Lower bounds from smaller clusters, for charges (−1, +1, +3, −1, −2) of masses (10, 2, 1, 1, 1) in a plane

Five point charges move in a continuous plane, with H = Σ pᵢ²/2mᵢ + Σᵢ<ⱼ qᵢqⱼ/rᵢⱼ and ħ = 1. Particles 1 to 5 have charges −1, +1, +3, −1, −2 and masses 10, 2, 1, 1, 1. E is the bottom of the spectrum, at zero total momentum. Labels such as 12 name groups of particles. Bound E by splitting H.

Bounds are rounded outwards (lower ones down, upper ones up). Gaps, and percentages of them, come from the printed numbers.

If H is split into pieces, E is at least the sum of their ground energies. An attraction −g/r with kinetic energy νk²/2, where the momentum k is conjugate to the separation, has the ground energy −2g²/ν. An isolated pair has ν = 1/mᵢ + 1/mⱼ:
attracting pairs | g | ν | energy alone
12 | 1 | 0.6 | −10/3
13 | 3 | 1.1 | −16.36
24 | 1 | 1.5 | −4/3
25 | 2 | 1.5 | −16/3
34 | 3 | 2 | −9
35 | 6 | 2 | −36

Drop the repulsions (14, 15, 23, 45) and divide each particle's kinetic energy equally among its attractions. Rounded down, the pairs get ν₁₂ = 0.2166; ν₁₃ = 0.3833; ν₂₄ = ν₂₅ = 2/3; ν₃₄ = ν₃₅ = 5/6, so E ≥ −2[1/0.2166 + 9/0.3833 + 1/(2/3) + 4/(2/3) + 9/(5/6) + 36/(5/6)] ≥ −179.20. Better, particle 1 gives 0.42 to 12 and 0.58 to 13; 2 gives 0.35 to 12 and 0.65 to 25; 3 gives 0.59 to 13 and 0.41 to 35; 4 gives 0.25 to 24 and 0.75 to 34; 5 gives 0.11 to 25 and 0.89 to 35. Then ν₁₂ = 0.217; ν₁₃ = 0.648; ν₂₄ = 0.25; ν₂₅ = 0.435; ν₃₄ = 0.75; ν₃₅ = 1.3, and E ≥ −2[1/0.217 + 9/0.648 + 1/0.25 + 4/0.435 + 9/0.75 + 36/1.3] ≥ −142.77.

At zero total momentum p₁ can be eliminated, and any combination Σcₙpₙ with cⱼ − cᵢ = 1 (and c₁ = 0) is conjugate to the separation of i and j. A semidefinite program picks
k₁₂ = p₂ + 0.176p₃ + 0.272p₄ + 0.264p₅, ν₁₂ = 0.3
k₁₃ = 0.241p₂ + p₃ + 0.376p₄ + 0.539p₅, ν₁₃ = 0.769
k₂₄ = −0.32p₂ + 0.044p₃ + 0.68p₄, ν₂₄ = 0.452
k₂₅ = −0.513p₂ + 0.152p₃ − 0.005p₄ + 0.487p₅, ν₂₅ = 0.719
k₃₄ = 0.048p₂ − 0.228p₃ + 0.772p₄ − 0.065p₅, ν₃₄ = 1.273
k₃₅ = 0.097p₂ − 0.371p₃ − 0.011p₄ + 0.629p₅, ν₃₅ = 1.716
To three decimals, Σνk² is 0.599p₂² + 1.098p₃² + 1.099p₄² + 1.099p₅² + 0.2p₂·p₃ + 0.2p₂·p₄ + 0.2p₂·p₅ + 0.199p₃·p₄ + 0.2p₃·p₅ + 0.2p₄·p₅, and twice the kinetic energy is 0.6p₂² + 1.1p₃² + 1.1p₄² + 1.1p₅² + 0.2p₂·p₃ + 0.2p₂·p₄ + 0.2p₂·p₅ + 0.2p₃·p₄ + 0.2p₃·p₅ + 0.2p₄·p₅. Unrounded, the latter minus the former is positive semidefinite. So E ≥ −2[1/0.3 + 9/0.769 + 1/0.452 + 4/0.719 + 9/1.273 + 36/1.716] ≥ −101.73.

A triple can also keep part of a repulsion. Each takes a positive part of the kinetic form, which fixes its three ν (rounded here, with their shares of the isolated values; the rest of each is spent in triples that lack that pair). Its energy is at least inf (hφ)/φ for its Hamiltonian h and any φ > 0 (Barta). Here log φ is a polynomial of 255 terms in compactified distances, and Bernstein expansions verify the infimum. With optimized shares:
123: potential −0.7/r₁₂ − 0.54/r₁₃ + 0.75/r₂₃, with ν₁₂ = 0.2633 (44%), ν₁₃ = 0.1663 (15%), ν₂₃ = 0.1190 (7.9%). Its pair 12 alone would have −3.722, and the triple is above −3.787.
124: potential −0.3/r₁₂ − 0.92/r₂₄ + 0.43/r₁₄, with ν₁₂ = 0.1807 (30%), ν₂₄ = 0.6922 (46%), ν₁₄ = 0.1805 (16%). Its pair 24 alone would have −2.446, and the triple is above −2.512.
134: potential −0.36/r₁₃ − 0.78/r₃₄ + 0.57/r₁₄, with ν₁₃ = 0.1306 (12%), ν₃₄ = 0.4444 (22%), ν₁₄ = 0.1415 (13%). Its pair 34 alone would have −2.738, and the triple is above −2.783.
135: potential −2.1/r₁₃ − 2.76/r₃₅ + 2/r₁₅, with ν₁₃ = 0.6947 (63%), ν₃₅ = 0.9124 (46%), ν₁₅ = 0.2639 (24%). Its pair 35 alone would have −16.70, and the triple is above −19.506.
345: potential −2.19/r₃₄ − 1.32/r₃₅ + 2/r₄₅, with ν₃₄ = 1.0270 (51%), ν₃₅ = 0.4128 (21%), ν₄₅ = 0.5393 (27%). Its pair 34 alone would have −9.340, and the triple is above −9.514.
234: potential −0.08/r₂₄ − 0.03/r₃₄ + 0.03/r₂₃, with ν₂₄ = 0.06578 (4.4%), ν₃₄ = 0.02880 (1.4%), ν₂₃ = 0.00839 (0.56%). Its pair 24 alone would have −0.195, and the triple is above −0.222.
235: potential −2/r₂₅ − 1.92/r₃₅ + 2.22/r₂₃, with ν₂₅ = 0.9121 (61%), ν₃₅ = 0.6560 (33%), ν₂₃ = 0.1590 (11%). Its pair 35 alone would have −11.24, and the triple is above −11.738.
No attraction goes to 125 or 245. So E ≥ −3.787 − 2.512 − 2.783 − 19.506 − 9.514 − 0.222 − 11.738 ≥ −50.07.

From above, 300 correlated Gaussians give E ≤ −44.05, in ball arithmetic. Relative to that energy:
pieces | E ≥ | gap | seconds
pairs, equal shares | −179.20 | 307% | –
pairs, tuned shares | −142.77 | 224% | –
pairs, mixed momenta | −101.73 | 131% | 0.04
triples | −50.07 | 14% | 500
Thus −50.07 ≤ E ≤ −44.05, from the row for triples. Triples close 90% of the gap that pairs leave.

The rest is uncertified. The triples' own trial energies add up to −49.31, so up to about 13% of their gap comes from bounding them, and the rest from the splitting. With the repulsions dropped, the best triples would give about −97.5. In the Gaussian state the repulsion is 2.52 (14), 11.4 (15), 8.31 (23) and 4.94 (45), or 47% of the pairs' gap of 57.68. Each triple's mean in that state exceeds its bound. The last column is the loss, relative to |E|, of the best splitting without that triple and its copies.
triple | mean | excess, over all copies | loss without it
123 | −3.126 | 0.661 | 2.0%
124 | −1.704 | 0.808 | 0.66%
134 | −2.231 | 0.552 | 1.5%
135 | −18.215 | 1.291 | 29%
345 | −8.228 | 1.286 | 11%
234 | −0.146 | 0.076 | under 0.5%
235 | −10.405 | 1.333 | 14%

The relaxations' optimal ⟨1/r⟩, beside the Gaussian state's:
pairs | coupling | pairs' optimum | triples' optimum | Gaussians
12 | −1 | 13.3 | 6.4 | 3.92
13 | −3 | 15.6 | 9.5 | 8.82
14 | +1 | dropped | 2.9 | 2.52
15 | +2 | dropped | 4.8 | 5.70
23 | +3 | dropped | 2.9 | 2.77
24 | −1 | 8.85 | 4.6 | 2.84
25 | −2 | 11.1 | 4.9 | 3.18
34 | −3 | 9.43 | 4.8 | 2.93
35 | −6 | 14.0 | 10 | 11.2
45 | +2 | dropped | 2.6 | 2.47